A sum of squares for the transverse-field Ising model on an infinite sawtooth chain

Each site has a spin ½ with Pauli matrices X, Y, Z, and a string is a product of these. H is the sum of h over all shifts of the site numbers by multiples of 2. Enclose the ground-state energy per cell, e₀, for
  (a) h = −Z₁Z₂ − 4Z₁Z₃ − 2Z₂Z₃ − 2X₁ − 2X₂
  (b) h = −3Z₁Z₂ − 2Z₁Z₃ − 2Z₂Z₃ − 5X₁ − 5X₂
  (c) h = 2Z₁Z₂ + 2Z₁Z₃ + 2Z₂Z₃ − X₁ − X₂

Bounds are rounded outwards (lower ones down, upper ones up). Unless stated otherwise, percentages come from the rounded numbers as printed.

(a) Giving each term its own lowest eigenvalue, e₀ ≥ −11. The aim is to write the energy as a constant plus squares A†A, whose means cannot be negative. H is unchanged by shifts. Average the ground state over them, and write ≃ between operators that then have equal means. In A†A, two strings with real coefficients leave a cross term only if they commute, and a relative factor i reverses that. Take
  A₁ = 4 − Z₁Z₂ − 2Z₁Z₃ − Z₂Z₃ − X₂ − X₃
    A₁² = 24 − 4Z₁Z₂ − 14Z₁Z₃ − 4Z₂Z₃ − 8X₂ − 8X₃ + 2Z₁Z₂X₃ + 4Z₁X₂Z₃ + 2X₂X₃ ≃ 24 − 4Z₁Z₂ − 14Z₁Z₃ − 4Z₂Z₃ − 8X₂ − 8X₁ + 2Z₁Z₂X₃ + 4Z₁X₂Z₃ + 2X₂X₃
  A₂ = 3Z₁Z₂ − 4Z₁Z₃ + 3X₂ − 2X₃
    A₂² = 38 − 24Z₂Z₃ − 12Z₁Z₂X₃ − 24Z₁X₂Z₃ − 12X₂X₃
Let W = 6A₁² + A₂², and compare it with the energy term by term:
operator | coefficient in W | in 24h
Z₁Z₂ | 6·(−4) = −24 | −24
Z₁Z₃ | 6·(−14) = −84 | −96
Z₂Z₃ | 6·(−4) − 24 = −48 | −48
X₁ | 6·(−8) = −48 | −48
X₂ | 6·(−8) = −48 | −48
Z₁Z₂X₃ | 6·2 − 12 = 0 | 0
Z₁X₂Z₃ | 6·4 − 24 = 0 | 0
X₂X₃ | 6·2 − 12 = 0 | 0
1 | 6·24 + 38 = 182 | 0
So 24h ≃ W − 182 − 12Z₁Z₃. As ⟨W⟩ ≥ 0 and no string's mean exceeds 1 in size, e₀ ≥ (−182 − 12)/24 = −97/12 ≥ −8.0834.

For an upper bound, take these blocks side by side (unnormalized, with Z = 1 on ↑), repeated every two sites:
  |↑⟩ + 7|↓⟩ on site 1, with ⟨X₁⟩ = 7/25, ⟨Z₁⟩ = −24/25
  |↑⟩ + 3|↓⟩ on site 2, with ⟨X₂⟩ = 3/5, ⟨Z₂⟩ = −4/5
A term's mean is the product of its parts' means in the blocks. This gives ⟨h⟩ = −(−24/25)·(−4/5) − 4·(−24/25)·(−24/25) − 2·(−4/5)·(−24/25) − 2·(7/25) − 2·(3/5) = −7.7504.

Hence −8.0834 ≤ e₀ ≤ −7.7504, a gap of 4.3% of the trial energy's depth below the spectrum's mean (at 0). A ring of 12 sites gives −7.800 (uncertified). Of the unrounded lower bound's slack in that ring, in shares rounded to add up, the squares in turn hold 59%, 34%, and the leftover terms 7%.

(b) Term by term, e₀ ≥ −17. Average as before. Take
  A₁ = 3 − Z₃Z₅ − 3X₅ − Z₁Z₅
    A₁² = 20 − 6Z₃Z₅ − 18X₅ − 6Z₁Z₅ + 2Z₁Z₃ ≃ 20 − 4Z₁Z₃ − 18X₁ − 6Z₁Z₅
  A₂ = 8 − 2Z₁Z₃ − Z₂Z₃ − 3Z₃Z₅ − 7X₃ − 3iZ₃Y₄ + 2iY₄Z₅
    A₂†A₂ = 140 − 32Z₁Z₃ − 16Z₂Z₃ − 60Z₃Z₅ − 112X₃ + 4Z₁Z₂ + 12Z₁Z₅ + 6Z₂Z₅ + 42Y₃Y₄ ≃ 140 − 92Z₁Z₃ − 16Z₂Z₃ − 112X₁ + 4Z₁Z₂ + 12Z₁Z₅ + 6Z₂Z₅ + 42Y₁Y₂
  A₃ = 4 − 2Z₁Z₂ − Z₂Z₃ − 3X₂ + iY₁Z₂
    A₃†A₃ = 31 − 16Z₁Z₂ − 8Z₂Z₃ − 24X₂ + 4Z₁Z₃ − 4X₁ − 6Y₁Y₂
Let W = 2A₁² + A₂†A₂ + 7A₃†A₃:
operator | in W | in 36h
Z₁Z₂ | 4 + 7·(−16) = −108 | −108
Z₁Z₃ | 2·(−4) − 92 + 7·4 = −72 | −72
Z₂Z₃ | −16 + 7·(−8) = −72 | −72
X₁ | 2·(−18) − 112 + 7·(−4) = −176 | −180
X₂ | 7·(−24) = −168 | −180
Z₁Z₅ | 2·(−6) + 12 = 0 | 0
Z₂Z₅ | 6 | 0
Y₁Y₂ | 42 + 7·(−6) = 0 | 0
1 | 2·20 + 140 + 7·31 = 397 | 0
So 36h ≃ W − 397 − 4X₁ − 12X₂ − 6Z₂Z₅. Thus e₀ ≥ (−397 − 4 − 12 − 6)/36 = −419/36 ≥ −11.6389.

For an upper bound, take the state, repeated every two sites:
  6|↑↑⟩ + 3|↑↓⟩ + 2|↓↑⟩ + 2|↓↓⟩ on sites 1 and 2, with ⟨X₁⟩ = 36/53, ⟨Z₁⟩ = 37/53, ⟨X₂⟩ = 44/53, ⟨Z₂⟩ = ⟨Z₁Z₂⟩ = 27/53
This gives ⟨h⟩ = −3·(27/53) − 2·(37/53)·(37/53) − 2·(27/53)·(37/53) − 5·(36/53) − 5·(44/53) ≤ −10.7614.

Hence −11.6389 ≤ e₀ ≤ −10.7614, a gap of 8.2% of the trial energy's depth below the spectrum's mean (at 0). A ring of 12 sites gives −11.111. The squares hold 26%, 26%, 12%, and the leftover terms 36%.

(c) Term by term, e₀ ≥ −8. Average as before. Take
  A₁ = 11 + 8Z₁Z₂ + 3Z₁Z₃ + 6Z₂Z₃ − 6X₂ − 2iY₁Z₂ + 2iY₂Z₃
    A₁†A₁ = 274 + 212Z₁Z₂ + 162Z₁Z₃ + 204Z₂Z₃ − 108X₂ − 32X₁ − 4Z₁X₂Z₃ − 12X₁Z₂Z₃ + 24Y₁Y₂
  A₂ = 8 − Z₄Z₅ − 11X₃ + 7iZ₁Y₃ + 4iZ₂Y₃ + 2iZ₃Y₄
    A₂†A₂ = 255 − 16Z₄Z₅ − 176X₃ + 22X₃Z₄Z₅ − 4Z₃X₄Z₅ + 154Z₁Z₃ + 88Z₂Z₃ − 44Y₃Y₄ + 56Z₁Z₂ ≃ 255 + 72Z₂Z₃ − 176X₁ + 22X₁Z₂Z₃ − 4Z₁X₂Z₃ + 154Z₁Z₃ − 44Y₁Y₂ + 56Z₁Z₂
Let W = 2A₁†A₁ + A₂†A₂:
operator | in W | in 240h
Z₁Z₂ | 2·212 + 56 = 480 | 480
Z₁Z₃ | 2·162 + 154 = 478 | 480
Z₂Z₃ | 2·204 + 72 = 480 | 480
X₁ | 2·(−32) − 176 = −240 | −240
X₂ | 2·(−108) = −216 | −240
Z₁X₂Z₃ | 2·(−4) − 4 = −12 | 0
X₁Z₂Z₃ | 2·(−12) + 22 = −2 | 0
Y₁Y₂ | 2·24 − 44 = 4 | 0
1 | 2·274 + 255 = 803 | 0
So 240h ≃ W − 803 + 2Z₁Z₃ − 24X₂ + 12Z₁X₂Z₃ + 2X₁Z₂Z₃ − 4Y₁Y₂. Thus e₀ ≥ (−803 − 2 − 24 − 12 − 2 − 4)/240 = −847/240 ≥ −3.5292.

For an upper bound, start from the state with X₁ = X₂ = 1, repeated every two sites. With c = cos θ and s = sin θ, U = exp(iθG/2) has U†PU = cP + i·sPG if P anticommutes with G. Apply U, with all its repeats, in turn for
  G = Y₂Z₃, c₁ = 21/29, s₁ = −20/29
  G = Z₁Y₂, c₂ = 15/17, s₂ = −8/17
  G = Z₂Y₃, c₃ = 40/41, s₃ = 9/41
Only products of the fixed strings have nonzero means in the starting state, so ⟨Z₁Z₂⟩ = c₁s₂c₃ = −6720/20213, ⟨Z₁Z₃⟩ = c₂s₂c₃s₃ = −43200/485809, ⟨Z₂Z₃⟩ = s₁c₂c₃ + c₁c₂s₃ = −9165/20213, ⟨X₁⟩ = ⟨X₂⟩ = c₁c₂c₃ − s₁c₂s₃ = 900/1189. This gives ⟨h⟩ = 2·(−6720/20213) + 2·(−43200/485809) + 2·(−9165/20213) − 900/1189 − 900/1189 ≤ −3.2634.

Hence −3.5292 ≤ e₀ ≤ −3.2634, a gap of 8.1% of the trial energy's depth below the spectrum's mean (at 0). A ring of 12 sites gives −3.336. The squares hold 18%, 52%, and the leftover terms 30%.